A wire with two sharp bends

A hard-walled strip of width 1 has mitred corners. Its centre line comes from infinity, turns 105° left at A, runs 1.5, turns 90° right at B, and goes on for ever. Bound the eigenvalues λₙ of −∇² below the continuum's edge π².

Bounds are rounded outwards (lower ones down, upper ones up). Gaps and binding energies come from the printed numbers.

Let the two leads start 1/4 beyond the first and last inner corners. Cut each lead off. A hard wall at the cut raises the levels. A Robin wall with the coefficient κ = √(t − ε), where t is that lead's threshold, can only lower any level that lies below the energy ε. With ε at the edge, finite elements (Lehmann–Goerisch from below, Ritz from above) bracket the count:

lead kept, in widths | Robin levels ≥ | hard levels ≤ | count | time
0 | 7.820, 9.695, 16.31 | 9.290, 12.75 | 1 to 2 | 0.3 s
1/2 | 8.175, 9.759, 12.69 | 8.545, 10.99 | 1 to 2 | 0.4 s
3/2 | 8.314, 9.801, 10.66 | 8.350, 10.19 | 1 to 2 | 0.5 s

Putting ε at each level gives the lower bounds below, and trial tails that decay at the rate κ give the upper ones. Binding is the edge minus the upper bound.

n | κ | lower | upper | binding/edge | gap/binding
1 | 1.238 | 8.3319 | 8.3339 | 15.6% | 0.13%
2 | 0.1379 | 9.8494 | 9.8505 | 0.19% | 5.8%

So exactly two levels lie below the edge, and the hard walls miss one. By the same method, a lone bend has its lowest level in [9.1690, 9.1702] at 90° and [8.6429, 8.6454] at 105°. So by the upper bounds λ₁ binds 1.25 times as strongly as the sharpest bend alone. The table gives the trial probabilities (uncertified).

n | AB | both ends
1 | 50.6% | 49.4%
2 | 5.4% | 94.6%